Building Bazley's bound for ¹Σ⁺ and ³Σ⁺ in two electrons on charges 1, 1/2, 1/2 and 1/2 (line, R = 3 bohr)

Two electrons move in the continuum around fixed point charges: X(1), X(2), X(3) and X(4) lie on a line in that order, with spacing R, where R = 3. In atomic units Ĥ = h₁ + h₂ + 1/r₁₂, with h = −∇²/2 − 1/r_X(1) − (1/2)/r_X(2) − (1/2)/r_X(3) − (1/2)/r_X(4). Energies omit the Coulomb energy among the centres, 2·(1/4)/3 + (1/2)/3 + (1/4)/6 + (1/2)/6 + (1/2)/9 ≈ 0.514. The point group is C∞v, of whose rotations about the z axis only multiples of 45° are used to sort the states. In each of the sectors ¹Σ⁺ (totally symmetric) and ³Σ⁺, the levels are E₀ ≤ E₁ ≤ …, with each multiplet counted once. Which configurations carry the lower bound on E₀?

Bounds are rounded outwards (lower ones down, upper ones up), and M's diagonal is rounded up with a margin. Gaps and percentages come from the printed numbers.

The states of h below −0.2 are counted by the eigenvalues above 1 of its Birman–Schwinger kernel. Expanding that in 1140 Sturmians, with a bound on the rest, shows that eigenvalue number 18 is at most 0.963, so there are only 17: 7×σ + 4×π + δ. Gaussian orbitals |i⟩ approximate those, and 5×σ + 3×π + δ more, marked °, allow for correlation. Bounds on their residuals prove h ≥ Σ eᵢ|i⟩⟨i| − 0.2(1 − P), where P projects on all 30. These are the main ones used below, with their radius about the centre of charge, their mean inverse distance from each kind of centre (which shows where they sit) and their e:

orbital | √⟨r²⟩ | ⟨1/r_X(1)⟩ | ⟨1/r_X(2)⟩ | ⟨1/r_X(3)⟩ | ⟨1/r_X(4)⟩ | e
1σ | 3.59 | 0.93 | 0.41 | 0.19 | 0.12 | −0.8236
2σ | 3.10 | 0.30 | 0.46 | 0.52 | 0.26 | −0.6281
3σ | 4.37 | 0.27 | 0.39 | 0.37 | 0.41 | −0.4893
1π | 4.33 | 0.27 | 0.30 | 0.22 | 0.15 | −0.3996
4σ | 5.8 | 0.22 | 0.27 | 0.32 | 0.35 | −0.3350
5σ | 6.0 | 0.25 | 0.22 | 0.21 | 0.15 | −0.3251
2π | 5.5 | 0.21 | 0.21 | 0.23 | 0.20 | −0.3096
8σ° | 5.7 | 0.37 | 0.36 | 0.27 | 0.16 | −0.1671

Without repulsion a configuration has its bare energy, the sum of its e. A state with an electron outside P is only known to lie above −0.8236 − 0.2 = −1.0236, a ceiling on every bound from these orbitals. Bazley's projection restores part of the repulsion: by Cauchy–Schwarz, 1/r₁₂ is at least the operator that is (Q r₁₂ Q)⁻¹ on a set Q of configurations and 0 elsewhere, so that replacement lowers every level. A bound is set either by an eigenvalue of the matrix inside Q or by something left outside. Q starts from the lowest configuration. Each later step adds the lowest one outside if that holds the bound down, and otherwise the one that gains most at that step. The first few give a certificate: with their bare energies D on a diagonal and a rounded matrix M ≥ Q r₁₂ Q, completing squares in D + M⁻¹ − x leaves as many negative ones as there are eigenvalues below x. That is done with the exact M⁻¹ and shown rounded, without terms under 0.0005, and rounding M and x can leave it a little below the table's row for the same configurations. The conclusions use each table's last row, and not these short certificates.

¹Σ⁺ has 12·13/2 (σ⊗σ) + 7·8/2 (π⊗π) + 2·3/2 (δ⊗δ) = 109 configurations. From above, 256 correlated Gaussians give −1.2712, which leaves 0.3760 to recover from bare (1σ)².

added to Q | its bare energy | bound set by | E₀ ≥ | recovered
(1σ)² | −0.8236 − 0.8236 = −1.6472 | 1σ 2σ | −1.4517 | 52.0%
1σ 2σ | −0.8236 − 0.6281 = −1.4517 | 1σ 3σ | −1.3129 | 88.9%
1σ 3σ | −0.8236 − 0.4893 = −1.3129 | Q's matrix | −1.2810 | 97.4%
1σ 5σ | −0.8236 − 0.3251 = −1.1487 | Q's matrix | −1.2799 | 97.7%
1σ 8σ° | −0.8236 − 0.1671 = −0.9907 | Q's matrix | −1.2789 | 98.0%
(1π)² | −0.3996 − 0.3996 = −0.7992 | Q's matrix | −1.2781 | 98.2%
(2σ)² | −0.6281 − 0.6281 = −1.2562 | Q's matrix | −1.2776 | 98.3%
all 109 |  | Q's matrix | −1.2738 | 99.3%

For the first four, with x = −1.282:

rows of M | rows of M⁻¹, to four decimals | diagonal of D + M⁻¹ − x
2.40  −0.65  −0.09  −0.45 | 0.4452  0.0754  0.0335  0.0365 | 0.0800
−0.65  4.58  −1.78  0.10 | 0.0754  0.2605  0.0814  0.0096 | 0.0908
−0.09  −1.78  5.85  −0.59 | 0.0335  0.0814  0.1984  0.0213 | 0.1675
−0.45  0.10  −0.59  5.82 | 0.0365  0.0096  0.0213  0.1766 | 0.3099

The quadratic form is about 0.310(v₄ + 0.118v₁ + 0.031v₂ + 0.069v₃)² + 0.166(v₃ + 0.187v₁ + 0.486v₂)² + 0.0699(v₁ + 0.847v₂)² + 0.0011v₂². Outside Q nothing is below (2σ)² at −1.2562, so E₀ ≥ −1.282, against the table's −1.2799. Ignoring everything outside Q, (1σ)² alone, with its own ⟨r₁₂⟩, would give the false −1.6472 + 1/2.379 ≈ −1.227. Using only M's diagonal would give −1.256, which is 0.0152 above the upper bound.

³Σ⁺ has 12·11/2 (σ⊗σ) + 7·6/2 (π⊗π) + 2·1/2 (δ⊗δ) = 88 configurations. From above, 256 correlated Gaussians give −1.2578, which leaves 0.1939 to recover from bare 1σ 2σ.

added to Q | its bare energy | bound set by | E₀ ≥ | recovered
1σ 2σ | −0.8236 − 0.6281 = −1.4517 | 1σ 3σ | −1.3129 | 71.6%
1σ 3σ | −0.8236 − 0.4893 = −1.3129 | Q's matrix | −1.2634 | 97.1%
2σ 3σ | −0.6281 − 0.4893 = −1.1174 | Q's matrix | −1.2617 | 98.0%
2σ 4σ | −0.6281 − 0.3350 = −0.9631 | Q's matrix | −1.2608 | 98.5%
2σ 8σ° | −0.6281 − 0.1671 = −0.7952 | Q's matrix | −1.2605 | 98.6%
1π 2π | −0.3996 − 0.3096 = −0.7092 | Q's matrix | −1.2604 | 98.7%
1σ 4σ | −0.8236 − 0.3350 = −1.1586 | Q's matrix | −1.2602 | 98.8%
all 88 |  | Q's matrix | −1.2587 | 99.5%

For the first three, with x = −1.263:

rows of M | rows of M⁻¹, to four decimals | diagonal of D + M⁻¹ − x
5.18  −1.41  −0.76 | 0.2089  0.0455  0.0238 | 0.0202
−1.41  6.13  0.65 | 0.0455  0.1752  −0.0146 | 0.1253
−0.76  0.65  5.43 | 0.0238  −0.0146  0.1892 | 0.3348

The quadratic form is about 0.335(v₃ + 0.071v₁ − 0.044v₂)² + 0.125(v₂ + 0.374v₁)² + 0.0011v₁². Outside Q nothing is below 1σ 4σ at −1.1586, so E₀ ≥ −1.263, against the table's −1.2617.

Taking out of the full Q every configuration with an orbital of one symmetry lowers the bounds by:

orbitals | ¹Σ⁺ | ³Σ⁺
σ | 0.3734 (to bare (1σ)²) | 0.1930 (to bare 1σ 2σ)
π | 0.0021 | 0.0005
δ | under 0.0001 | under 0.0001

The full bounds took 15 s. In the vector that attains each (uncertified), the slack comes from the projected repulsion and from replacing h by e. Those two parts reach from the unrounded bound up to that vector's own true energy, and so need not add up to the gap to the Gaussians' upper bound. That gap is also given relative to the ionization energy (the ion's ground energy, from a separate trial function, less this level's upper bound: −0.823 + 1.271 = 0.448 for ¹Σ⁺, −0.823 + 1.257 = 0.434 for ³Σ⁺).

sector | leading weights | true − projected repulsion | ⟨h₁ + h₂⟩ − bare | gap
¹Σ⁺ | 1σ 2σ 0.577, (1σ)² 0.297, 1σ 3σ 0.087 | 0.2172 − 0.2143 = 0.0029 | 0.0007 | 0.0026 (0.58%)
³Σ⁺ | 1σ 2σ 0.851, 1σ 3σ 0.135, 2σ 3σ 0.0075 | 0.1700 − 0.1696 = 0.0004 | 0.0004 | 0.0009 (0.21%)